The Hartree–Fock weight in MgAl, from energy moments

MgAl has a bond of 2.94 Å, with z pointing from Mg to Al. Ĥ is the Coulomb Hamiltonian of 5 electrons (20 more are frozen) in 8 orbitals: 7σ² 8σ² 3π¹ of Hartree–Fock (ROHF) in cc-pVTZ, and the 5 virtual combinations closest to the ANO-RCC-MB space. Its rounded integrals define a finite-basis problem, not the continuum one. Energies are in mEh, with totals counted from E(ROHF) = −441.486 Eh. The spin-averaged Fock levels are 7σ −414 (77% on Al), 8σ −249 (69% on Mg), 3π −72/26, 9σ 22 (53% on Mg), 4π 91/104 and 10σ 214 (55% on Mg). Percentages are uncertified weights of orbitals on atoms and, below, of vectors in excitations i → a of the ROHF determinant (only the largest are listed).

ψ is the lowest of 252 ²B₁ states (in C₂v), with energy E₀. Bound w = |⟨Φ|ψ⟩|², for the ROHF determinant Φ, from its Lanczos coefficients a_k (diagonal) and b_k, which encode its energy moments, and a sharp floor under the second level. Bounds are rounded outwards. Widths are taken from the printed bounds; other table entries, intermediate steps and diagnostics use unrounded values.

As exceptions, (V/D)², the share of the variance and the share of the slack come from the printed numbers.

The second ²B₁ level (41% 8σ → 9σ), rounded down, is β = 24. A verified Cholesky factorization of Ĥ − β plus a rank-one term proves that only ψ lies below it (this step needs the whole matrix, and is not timed below). So w is Φ's whole weight below 24. These are the heaviest excitations in ψ, each with the norm V and mean energy D of its part of ĤΦ, and the first-order weight (V/D)² (all uncertified):
excitation | coupling V | energy D | (V/D)² | weight in ψ
8σ² → 9σ² | 55 | 232 | 0.056 | 0.037
8σ² → 4π² | 55 | 363 | 0.023 | 0.015
7σ 8σ → 3π 4π | 55 | 489 | 0.013 | 0.014
8σ 3π → 9σ 4π | 32 | 269 | 0.014 | 0.013
8σ² → 3π² | 24 | 230 | 0.011 | 0.0077

Their V² make up 48% of the variance, b₁² = 149.88². With a₁ = 0, Cantelli's inequality gives w ≥ 24²/(24² + 149.88²) ≈ 0.02. Next, a₂ = 465.33, so the Ritz values are 232.665 ∓ √(232.665² + 149.88²) = −44.10 and 509.43. As E₀ is below the first, averaging (Ĥ − 509.43)² in Φ gives w ≤ (149.88² + 509.43²)/553.53² ≈ 0.921 (Gauss). For the other side, the pivots of the Lanczos matrix minus β start from d₁ = −24, with d₂ = 465.33 − 24 + 149.88²/24 = 1377.3. Closing the chain with a* = β + b₂²/d₂ = 24 + 231.36²/1377.3 = 62.9 makes β an eigenvalue, with the levels −97.7, 24 and 601.9 (Gauss–Radau) and the lowest eigenvector (1, −0.6522, 0.9395). No spectrum with these moments has less weight below β (Chebyshev–Markov–Stieltjes), so w ≥ 1/(1 + 0.6522² + 0.9395²) ≈ 0.433.

Repeating this for 10 steps (2 ms to find a_k and b_k), the lowest levels also enclose E₀ (Lehmann, Ritz). The last column uses the uncertified w = 0.8627:
k | a_k | b_k | d_k | a* | E₀ ≥ | E₀ ≤ | w ≥ | w ≤ | width/(1 − w)
1 | 0 | 150 | −24 | −912 | −936.0 | 0 | 0.025 | 1 | 7.1
2 | 465 | 231 | 1377 | 63 | −97.8 | −44.0 | 0.433 | 0.921 | 3.6
3 | 721 | 365 | 658 | 226 | −62.2 | −50.3 | 0.712 | 0.891 | 1.3
4 | 951 | 494 | 725 | 361 | −55.6 | −51.8 | 0.809 | 0.880 | 0.52
5 | 1025 | 496 | 664 | 394 | −53.8 | −52.3 | 0.843 | 0.874 | 0.23
6 | 958 | 564 | 563 | 589 | −53.29 | −52.64 | 0.853 | 0.870 | 0.12
7 | 1156 | 541 | 567 | 540 | −53.10 | −52.80 | 0.8580 | 0.8668 | 0.064
8 | 1009 | 409 | 469 | 380 | −53.02 | −52.89 | 0.8605 | 0.8647 | 0.031
9 | 869 | 448 | 489 | 434 | −52.978 | −52.925 | 0.8617 | 0.8638 | 0.015
10 | 875 | 456 | 441 | 496 | −52.965 | −52.940 | 0.8621 | 0.8633 | 0.0087

At k = 3, 84% of the slack is in the lower bound, whose spectrum puts 0.20 at 24. The true second level has 0.0010, and the heaviest excited levels have 0.014 at 44 (59% 8σ → 9σ), 0.011 at 137 (37% 8σ² → 3π²) and 0.014 at 308 (13% 8σ² → 4π²), uncertified. Lowering β to −14 or −38 would leave w ≥ 0.451 or 0.078. Knowing E₀ = −52.95 would give Eckart's w ≥ 24/76.95 ≈ 0.311, and Gordon's w ≤ 1/(1 + (52.95/149.88)²) ≈ 0.890, and then [0.789, 0.874] at k = 2, [0.845, 0.869] at k = 3 and [0.8566, 0.8656] at k = 4.

Varying Mg–Al, with new orbitals each time:
Mg–Al | b₁ | a₂ | b₂ | β | w ≥ (Cantelli) | w at k = 2 | w later | heaviest excitation
2.60 Å | 155 | 496 | 261 | 22 | 0.019 | [0.382, 0.924] | [0.8578, 0.8614] at k = 8 | 4.8% 8σ² → 9σ²
2.94 Å | 150 | 465 | 231 | 24 | 0.025 | [0.433, 0.921] | [0.8605, 0.8647] at k = 8 | 3.7% 8σ² → 9σ²
3.40 Å | 145 | 432 | 197 | 26 | 0.031 | [0.499, 0.916] | [0.8729, 0.8779] at k = 7 | 2.2% 8σ² → 4π²
4.00 Å | 141 | 405 | 173 | 36 | 0.061 | [0.595, 0.911] | [0.8810, 0.8850] at k = 5 | 3.1% 8σ² → 4π²
4.70 Å | 139 | 389 | 161 | 47 | 0.102 | [0.658, 0.907] | [0.8806, 0.8853] at k = 4 | 3.9% 8σ² → 4π²